Quantum free energy of a quartic double well at T = 1/2

With ħ and Boltzmann's constant 1, H = p²/2 + V on the whole line, and V = x⁴ − (1/2)x². Bound F = −T ln Z, where Z = tr e^(−H/T).

Bounds are rounded outwards (lower ones down, upper ones up), and the gaps between them come from the printed numbers, unless stated otherwise.

Take a Gaussian state centred at 0 with variances 1/3 in x and 7/8 in p. By Wick, ⟨x⁴⟩ = 1/3 and ⟨x²⟩ = 1/3, so ⟨H⟩ = 7/16 + 1/3 − 1/6 = 29/48. The variances' product is (n + ½)² = 7/24, and that Bose occupation n gives the entropy S = (n + 1)ln(n + 1) − n ln n ≈ 0.16975. Any state has ⟨H⟩ − TS ≥ F (Gibbs–Bogoliubov), so F ≤ 0.5193.

Oscillator states |n⟩ of frequency 5/3 have ⟨H⟩ = (27/50)n² + (161/150)n + 161/300, whose lowest values are 0.537, 2.150, 4.843, 8.617, 13.470. By Peierls's inequality their Boltzmann factors sum to at most Z, so all those with n ≤ 39 together give F ≤ 0.5172.

From below, V = (7/10)x² − 9/25 + P with P = (x² − 3/5)² ≥ 0. Dropping P lowers every level, and leaves a harmonic well with floor −9/25 and ω² = 7/5. The floor plus T ln(2 sinh(ω/2T)), about −0.36000 + 0.54235, gives F ≥ 0.1823.

Golden–Thompson, tr e^(A+B) ≤ tr e^A e^B, puts F above its classical value: Z ≤ √(T/2π) ∫e^(−V/T). The first factor is 0.2821, and interval arithmetic puts the integral at most 2.013, so F ≥ 0.2829. Keeping ω²x²/2 with the kinetic energy, for ω = 3/2, Mehler's kernel gives Z ≤ √(ω/(2π sinh(ω/T))) ∫exp((κx² − V)/T) with κ = ω²/2 − Tω tanh(ω/2T) ≈ 0.4461. The first factor is 0.15437, and with κ unrounded the integral is at most 2.810, so F ≥ 0.4176.

Jensen's inequality for paths about their centroid (Feynman–Hibbs) smears V with variance 1/(12T) = 1/6 into x⁴ + (1/2)x². The same formula then bounds Z from below, with an integral of at least 1.2366, so F ≤ 0.5266. Binding paths to their centroid with frequency ω = 5/3 (Feynman–Kleinert) cuts the variance to v = (T/ω²)(u coth u − 1) ≈ 0.1421962, where u = ω/2T, and adds T ln(sinh u/u) − ω²v/2 ≈ 0.015689. The potential is then about x⁴ + 0.3532x² + 0.005250. Unrounded, it gives an integral of at least 1.29397, so F ≤ 0.5039.

Another split, picked for its gap in a larger basis, is V = (7/2)x² − 4 + P with P = (x² − 2)². Now keep P, and let Π project on the harmonic well's lowest states. The levels of ΠHΠ bound F from above. Replacing P by the smaller PΠ(ΠPΠ)⁻¹ΠP (Bazley–Fox) bounds it from below, and changes only finitely many harmonic levels, so the rest sum exactly. Gaps are relative to the estimated mean energy above V's minimum, Δ ≈ 0.650.
states | F ≥ | F ≤ | gap/Δ | time
2 | 0.397 | 0.653 | 39% | <0.01 s
4 | 0.4900 | 0.4922 | 0.34% | <0.01 s
6 | 0.4902 | 0.4918 | 0.25% | <0.01 s
8 | 0.490439 | 0.490491 | 0.0080% | <0.01 s
12 | 0.4904512 | 0.4904534 | 0.00034% | <0.01 s
16 | 0.4904516 | 0.4904517 | 1.5×10⁻⁵% | <0.01 s
With 8 states the first levels lie in [0.5147, 0.5149], [2.0204, 2.0209], [4.190, 4.193], [6.704, 6.708], [9.46, 9.66]. With the first split, 12 states would leave an unrounded gap of 0.065% of Δ.

These are the bounds on F over a range of temperatures, with each simple method's parameters chosen anew.
T | harmonic: F ≥ | classical: F ≥ | Mehler: F ≥ | 16 states | Gaussian: F ≤ | Peierls: F ≤ | Hibbs: F ≤ | Kleinert: F ≤
2 | −1.193 | −0.649 | −0.574 | [−0.535, −0.534] | −0.413 | −0.458 | −0.531 | −0.532
1 | −0.121 | 0.136 | 0.236 | [0.292, 0.293] | 0.348 | 0.337 | 0.304 | 0.298
1/2 | 0.182 | 0.282 | 0.417 | [0.490, 0.491] | 0.520 | 0.518 | 0.527 | 0.504
1/4 | 0.245 | 0.235 | 0.415 | [0.514, 0.515] | 0.537 | 0.537 | 0.667 | 0.534
1/8 | 0.249 | 0.153 | 0.379 | [0.514, 0.515] | 0.537 | 0.537 | 1.383 | 0.537